Bazley's projection for a perturbed Coulomb problem in three dimensions

(a) A particle in three dimensions has H = −∇² + V with V = V₀ + P, V₀ = −2/r and P = 1/(r + 1) (ħ²/2m = 1). E₀ is its lowest energy. Bound E₀ from below using only matrix elements of 1/P.
(b) As in (a), with V₀ = −4/r.

Bounds are rounded outwards (lower ones down, upper ones up). Gaps and percentages come from the rounded numbers as printed.

(a) The ground state has no node, so work among radial states. Here ∇²ψ = ψ″ + 2ψ′/r, with weight r².

With V₀ alone the levels are eₙ = −1/(n + 1)², so E₀ ≥ −1. As P > 0, Cauchy–Schwarz gives P ≥ Σ|φᵢ⟩(M⁻¹)ᵢⱼ⟨φⱼ| over the first few eigenfunctions, with Mᵢⱼ = (φᵢ, φⱼ/P). This leaves all other levels unmoved. Here 1/P = r + 1. In units of ‖φ₀‖², the weighted integral of rⁿe^(−kr) is 4(n + 2)!/k^(n + 3).

Start with φ₀ = e^(−r):
  M₀₀ = ∫(1 + r)e^(−2r) = 1 + 3/2 = 5/2
The lowest level moves to −1 + 2/5 = −3/5, which is under e₁ = −1/4 and so bounds E₀.

Add φ₁ = (1 − r/2)e^(−r/2), of energy −1/4 and squared norm 8:
  M₀₁ = ∫(1 + r/2 − r²/2)e^(−3r/2) = 64/27 + 64/27 − 512/81 = −128/81
  M₁₁ = ∫(1 − 3r²/4 + r³/4)e^(−r) = 8 − 72 + 120 = 56
On this span the operator is diag(e) + M⁻¹diag(‖φ‖²) = [[−133685/225539, 20736/225539], [2592/225539, −94319/902156]]. Its characteristic equation 902156E² + 629059E + 54953 = 0 has no root below −0.595, which is under e₂ = −1/9 and so bounds E₀.

Upper bound. Take ψ = (1 + r)φ with φ = e^(−4r/3), where the prefactor cancels the denominator of P. Averaging over the normalized φ², ⟨rⁿ⁺¹⟩/⟨rⁿ⟩ = 3(n + 3)/8, so ⟨1/r⟩ = 4/3, ⟨r⟩ = 9/8 and ⟨r²⟩ = 27/16. Then
  norm = ⟨r² + 2r + 1⟩ = 27/16 + 9/4 + 1 = 79/16
  kinetic = ⟨16r²/9 + 8r/9 + 1/9⟩ = 3 + 1 + 1/9 = 37/9
  potential = ⟨−r − 3 − 2/r⟩ = −9/8 − 3 − 8/3 = −163/24
and E₀ ≤ (37/9 − 163/24)/(79/16) = −386/711 < −0.542.

So −0.595 ≤ E₀ ≤ −0.542, a gap of 12% of the shift that P causes (0.430). Numerically (uncertified) E₀ ≈ −0.5703. On the same scale the lower bounds −1.000, −0.600 and −0.595 miss it by 100%, 6.9% and 5.7%, and the upper by 6.6%.

(b) With V₀ alone the levels are eₙ = −4/(n + 1)², so E₀ ≥ −4. Here 1/P = r + 1. In units of ‖φ₀‖², the weighted integral of rⁿe^(−kr) is 32(n + 2)!/k^(n + 3).

Start with φ₀ = e^(−2r):
  M₀₀ = ∫(1 + r)e^(−4r) = 1 + 3/4 = 7/4
The lowest level moves to −4 + 4/7 = −24/7, which is under e₁ = −1 and so bounds E₀.

Add φ₁ = (1 − r)e^(−r), of energy −1 and squared norm 8:
  M₀₁ = ∫(1 − r²)e^(−3r) = 64/27 − 256/81 = −64/81
  M₁₁ = ∫(1 − r − r² + r³)e^(−2r) = 8 − 12 − 24 + 60 = 32
On this span the operator is diag(e) + M⁻¹diag(‖φ‖²) = [[−155416/45415, 5184/45415], [648/45415, −135733/181660]]. Its characteristic equation 181660E² + 757397E + 464200 = 0 has no root below −3.423, which is under e₂ = −4/9 and so bounds E₀.

Upper bound. Take ψ = (1 + r)φ with φ = e^(−5r/2), where the prefactor cancels the denominator of P. Averaging over the normalized φ², ⟨rⁿ⁺¹⟩/⟨rⁿ⟩ = (n + 3)/5, so ⟨1/r⟩ = 5/2, ⟨r⟩ = 3/5 and ⟨r²⟩ = 12/25. Then
  norm = ⟨r² + 2r + 1⟩ = 12/25 + 6/5 + 1 = 67/25
  kinetic = ⟨25r²/4 + 15r/2 + 9/4⟩ = 3 + 9/2 + 9/4 = 39/4
  potential = ⟨−3r − 7 − 4/r⟩ = −9/5 − 7 − 10 = −94/5
and E₀ ≤ (39/4 − 94/5)/(67/25) = −905/268 < −3.376.

So −3.423 ≤ E₀ ≤ −3.376, a gap of 7.8% of the shift that P causes (0.600). Numerically (uncertified) E₀ ≈ −3.4005. On the same scale the lower bounds −4.000, −3.429 and −3.423 miss it by 100%, 4.8% and 3.8%, and the upper by 4.1%.